A sum of squares for a Heisenberg magnet on a graph of seven sites and eleven bonds

Site i has spin sᵢ and spin vector Sᵢ (ħ = 1). Enclose the lowest eigenvalue E₀ of
  H = S₁·S₂ + S₁·S₃ + S₂·S₄ + S₂·S₅ + S₃·S₄ + S₃·S₅ + S₃·S₆ + S₄·S₅ + S₄·S₆ + S₅·S₇ + S₆·S₇, with all spins 1/2

Bounds are rounded outwards (lower ones down, upper ones up). Percentages come from the rounded numbers as printed.

The aim is to write the energy as a constant plus squares A†A, whose means cannot be negative. Write [i j] for 4Sᵢ·Sⱼ. For spins ½, [i j]² = 3 − 2[i j] and [i j][j k] + [j k][i j] = 2[i k]. H is unchanged by the site permutation (1 7)(2 6)(3 5). Average the ground state over the group that this generates, and write ≃ between operators that then have equal means. Let K = 4H ≃ 2[1 2] + 2[1 3] + 2[2 4] + 2[2 5] + 2[3 4] + [3 5], and take
  A₁ = 3 − [2 6] − 2[5 6]
    A₁² = 24 − 8[2 6] − 20[5 6] + 4[2 5] ≃ 24 − 8[2 6] − 20[2 3] + 4[2 5]
  A₂ = 4[1 3] + 4[2 3] − 3[2 4] + 2[3 5] − 3[4 6]
    A₂² = 162 − 32[1 3] + 32[1 2] − 24[1 3][2 4] + 16[1 5] − 24[1 3][4 6] − 32[2 3] − 24[3 4] + 16[2 5] − 24[2 3][4 6] − 18[2 4] − 12[2 4][3 5] + 18[2 6] − 8[3 5] − 12[3 5][4 6] − 18[4 6] ≃ 162 − 32[1 3] + 32[1 2] − 24[1 3][2 4] + 16[1 5] − 24[1 3][4 6] − 32[2 3] − 24[3 4] + 16[2 5] − 24[2 3][4 6] − 36[2 4] − 24[2 4][3 5] + 18[2 6] − 8[3 5]
  A₃ = 12 + [4 6] + 2[5 7] + 3[6 7]
    A₃² = 186 + 22[4 6] + 40[5 7] + 54[6 7] + 4[4 6][5 7] + 6[4 7] + 12[5 6] ≃ 186 + 22[2 4] + 40[1 3] + 54[1 2] + 4[1 3][2 4] + 6[1 4] + 12[2 3]
  A₄ = 8 + [2 4] + 2[2 5] + [3 5] + 2[4 5] + [5 7]
    A₄² = 97 + 22[2 4] + 28[2 5] + 14[3 5] + 28[4 5] + 14[5 7] + 2[2 4][3 5] + 2[2 4][5 7] + 4[2 3] + 4[2 7] + 4[3 4] + 2[3 7] + 4[4 7] ≃ 97 + 22[2 4] + 28[2 5] + 14[3 5] + 32[3 4] + 14[1 3] + 2[2 4][3 5] + 2[1 3][4 6] + 4[2 3] + 4[1 6] + 2[1 5] + 4[1 4]
Let W = 2A₁² + A₂² + 6A₃² + 12A₄², and compare it with the energy term by term:
operator | coefficient in W | in 180K
[1 2] | 32 + 6·54 = 356 | 360
[1 3] | −32 + 6·40 + 12·14 = 376 | 360
[2 4] | −36 + 6·22 + 12·22 = 360 | 360
[2 5] | 2·4 + 16 + 12·28 = 360 | 360
[3 4] | −24 + 12·32 = 360 | 360
[3 5] | −8 + 12·14 = 160 | 180
[2 6] | 2·(−8) + 18 = 2 | 0
[2 3] | 2·(−20) − 32 + 6·12 + 12·4 = 48 | 0
[1 3][2 4] | −24 + 6·4 = 0 | 0
[1 5] | 16 + 12·2 = 40 | 0
[1 3][4 6] | −24 + 12·2 = 0 | 0
[2 3][4 6] | −24 | 0
[2 4][3 5] | −24 + 12·2 = 0 | 0
[1 4] | 6·6 + 12·4 = 84 | 0
[1 6] | 12·4 = 48 | 0
1 | 2·24 + 162 + 6·186 + 12·97 = 2490 | 0
So 180K ≃ W − 2490 + 4[1 2] − 16[1 3] + 20[3 5] − 2[2 6] − 40[1 5] + 24[2 3][4 6] − 84[1 4] − 48[2 3] − 48[1 6]. As ⟨W⟩ ≥ 0 and each bracket is −3 or 1, 4E₀ ≥ (−2490 − 12 − 16 − 60 − 2 − 40 − 72 − 84 − 48 − 48)/180 = −718/45 ≥ −15.9556.

For an upper bound, take a + b − c − d, where a = (1,2)(3,5)(4,6), b = (1,3)(2,5)(4,6), c = (1,2)(3,6)(5,7), d = (1,2)(4,5)(6,7) are products of singlets (↑↓ − ↓↑)/√2, with the free spin up. Between two of them, Sᵢ·Sⱼ is −3/4 or 3/4 times the overlap if their bonds link i to j in an odd or even number of steps, and otherwise 0. So
  ⟨a|H|a⟩ = (3/4)(−1 − 1 − 1) = −9/4
  ⟨a|b⟩ = 1/2, ⟨a|H|b⟩ = (3/8)(−1 − 1 − 1 − 1 − 1) = −15/8
  ⟨a|c⟩ = −1/4, ⟨a|H|c⟩ = (−3/16)(−1 + 1 − 1 − 1 − 1 − 1 − 1 − 1) = 9/8
  ⟨a|d⟩ = −1/4, ⟨a|H|d⟩ = (−3/16)(−1 + 1 − 1 − 1 − 1 − 1 − 1 − 1) = 9/8
  ⟨b|H|b⟩ = (3/4)(−1 − 1 − 1) = −9/4
  ⟨b|c⟩ = −1/8, ⟨b|H|c⟩ = (−3/32)(−1 − 1 + 1 − 1 + 1 − 1 − 1 − 1 − 1 − 1 − 1) = 21/32
  ⟨b|d⟩ = −1/8, ⟨b|H|d⟩ = (−3/32)(−1 − 1 + 1 − 1 + 1 − 1 − 1 − 1 − 1 − 1 − 1) = 21/32
  ⟨c|H|c⟩ = (3/4)(−1 − 1 − 1) = −9/4
  ⟨c|d⟩ = 1/4, ⟨c|H|d⟩ = (3/16)(−1 + 1 − 1 − 1 − 1 − 1 − 1 − 1) = −9/8
  ⟨d|H|d⟩ = (3/4)(−1 − 1 − 1) = −9/4
and ⟨H⟩ = [−9/4 + 2·(−15/8) − 2·(9/8) − 2·(9/8) − 9/4 − 2·(21/32) − 2·(21/32) − 9/4 + 2·(−9/8) − 9/4]/[1 + 2·(1/2) − 2·(−1/4) − 2·(−1/4) + 1 − 2·(−1/8) − 2·(−1/8) + 1 + 2·(1/4) + 1] = −177/56 ≤ −3.1607.

Hence −3.9889 ≤ E₀ ≤ −3.1607, a gap of 26% of the trial energy's depth below the spectrum's mean (at 0). Numerically (uncertified) E₀ ≈ −3.3433, so the lower bound has 78% of the slack.